Bounds on ⟨1/r₁₂⟩ in the lowest ¹P° and ³P° states of the two-electron ion with Z = 1.6

Two electrons move in continuous space around a fixed nucleus of charge 1.6. In atomic units,
H = p₁²/2 + p₂²/2 − 1.6/r₁ − 1.6/r₂ + 1/r₁₂.
The ¹P° sector has L = 1, odd parity and symmetry in the positions of 1 and 2, and ³P° the opposite exchange symmetry. Enclose ⟨1/r₁₂⟩ in the lowest ¹P° and ³P° states of the exact problem.

Bounds and intervals are rounded outwards (lower ends down, upper ends up). Percentages come from the printed bounds.

Let E(h) be the sector's lowest level for H + hO. The exact state of H is a trial function for it, so E(h) ≤ E(0) + h⟨O⟩, and for h > 0
(E(h) − E(0))/h ≤ ⟨O⟩ ≤ (E(0) − E(−h))/h.
Both sides need lower bounds on E(±h), but only an upper bound on E(0), which Rayleigh–Ritz gives. The lower bounds are Temple's E ≥ ⟨H⟩ − σ²/(ρ − ⟨H⟩), with σ² the variance of Lehmann's optimal function. The number ρ bounds the second level of H ± hO from below. It comes from a comparison atom with a fixed centre, by Bazley's projection, which replaces 1/r₁₂ by the inverse of the matrix of r₁₂ on a few hydrogenic states. If each energy is enclosed to within δ, then for small h the interval's width is about |E″|h + 2δ/h, and the two errors balance at h = √(2δ/|E″|).

O = 1/r₁₂ in the ¹P° state. The functions are
ψ = [w₂P(Ω) + w₁P(Ω − 2)] exp(−1.6r₁ − 0.51r₂) + w₂P(Ω − 2) exp(−1.8r₁ − 1.8r₂) + (1 ↔ 2),
where wⱼ = xⱼ + iyⱼ, and each P(n) is any polynomial of degree n in r₁, r₂, r₁₂ (absent for n < 0).
h | ⟨O⟩ at Ω = 3 (28 terms, 0.3 s) | ⟨O⟩ at Ω = 4 (55 terms, 2 s) | ⟨O⟩ at Ω = 6 (154 terms, 20 s)
0.1 | [0.122, 0.177] | [0.135, 0.162] | [0.136, 0.160]
0.03 | [0.100, 0.200] | [0.141, 0.155] | [0.1444, 0.1517]
0.01 | [0.01, 0.29] | [0.138, 0.159] | [0.1467, 0.1494]
0.003 | [−0.31, 0.61] | [0.117, 0.179] | [0.1474, 0.1487]
0.001 | [−1.3, 1.6] | [0.05, 0.24] | [0.1471, 0.1489]
0.0003 | [−4.5, 4.7] | [−0.16, 0.45] | [0.1455, 0.1506]
At h = −0.003, H + hO = 0.5p₁² + 0.5p₂² − 1.6/r₁ − 1.6/r₂ + 0.997/r₁₂. Without the repulsion its second level is 1s3p at −1.42222, and projecting on 8 states gives −1.30085, which rounds down to ρ = −1.3009. The last column's entry at h = 0.003 comes from E(−0.003) ≥ −1.32531294, E(0) ≤ −1.32486702 and E(0.003) ≥ −1.32442475, and the others likewise from bounds that aren't shown. The Ritz functions themselves give ⟨O⟩ = 0.1490, 0.1481 and 0.1480, uncertified. Second differences of Ritz values give |E″| ≈ 0.24, so the balance predicts h ≈ 0.027 at Ω = 4 (δ = 9.0e-5) and h ≈ 0.0025 at Ω = 6 (δ = 7.4e-7), and is quoted only where it fits the table.

O = 1/r₁₂ in the ³P° state. The functions are
ψ = [w₂P(Ω) + w₁P(Ω − 2)] exp(−1.6r₁ − 0.51r₂) + w₂P(Ω − 2) exp(−1.8r₁ − 1.8r₂) − (1 ↔ 2).
h | ⟨O⟩ at Ω = 3 (28 terms, 0.6 s) | ⟨O⟩ at Ω = 4 (55 terms, 2 s) | ⟨O⟩ at Ω = 6 (154 terms, 20 s)
0.1 | [0.137, 0.186] | [0.147, 0.177] | [0.148, 0.176]
0.03 | [0.125, 0.200] | [0.154, 0.171] | [0.1579, 0.1662]
0.01 | [0.06, 0.27] | [0.149, 0.176] | [0.1605, 0.1636]
0.003 | [−0.17, 0.49] | [0.122, 0.203] | [0.1612, 0.1629]
0.001 | [−0.9, 1.2] | [0.04, 0.29] | [0.1606, 0.1635]
0.0003 | [−3.2, 3.5] | [−0.24, 0.56] | [0.1578, 0.1663]
At h = −0.003, H + hO = 0.5p₁² + 0.5p₂² − 1.6/r₁ − 1.6/r₂ + 0.997/r₁₂. Without the repulsion its second level is 1s3p at −1.4222, and projecting on 8 states gives −1.3020, so ρ = −1.302. The last column's entry at h = 0.003 comes from E(−0.003) ≥ −1.328068944, E(0) ≤ −1.327580246 and E(0.003) ≥ −1.327096479, and the others likewise from bounds that aren't shown. The Ritz functions themselves give ⟨O⟩ = 0.1627, 0.1621 and 0.1621, uncertified. Second differences of Ritz values give |E″| ≈ 0.27, so the balance predicts h ≈ 0.085 at Ω = 3 (δ = 9.8e-4), h ≈ 0.030 at Ω = 4 (δ = 1.2e-4) and h ≈ 0.0030 at Ω = 6 (δ = 1.2e-6).

What follows, from the best two ends in each table.
In ¹P°, 0.1474 ≤ ⟨1/r₁₂⟩ ≤ 0.1487, a width of 0.88% of its midpoint. The virial theorem, 2E = −3.2⟨1/r₁⟩ + ⟨1/r₁₂⟩, with Lehmann's and Ritz's −1.32486777 ≤ E ≤ −1.32486702, gives 0.87410 ≤ ⟨1/r₁⟩ ≤ 0.87452.
In ³P°, 0.1612 ≤ ⟨1/r₁₂⟩ ≤ 0.1629, a width of 1.0% of its midpoint. The virial theorem, 2E = −3.2⟨1/r₁⟩ + ⟨1/r₁₂⟩, with Lehmann's and Ritz's −1.327581491 ≤ E ≤ −1.327580246, gives 0.88011 ≤ ⟨1/r₁⟩ ≤ 0.88065.
³P° lies below ¹P°, although its repulsion is provably the larger.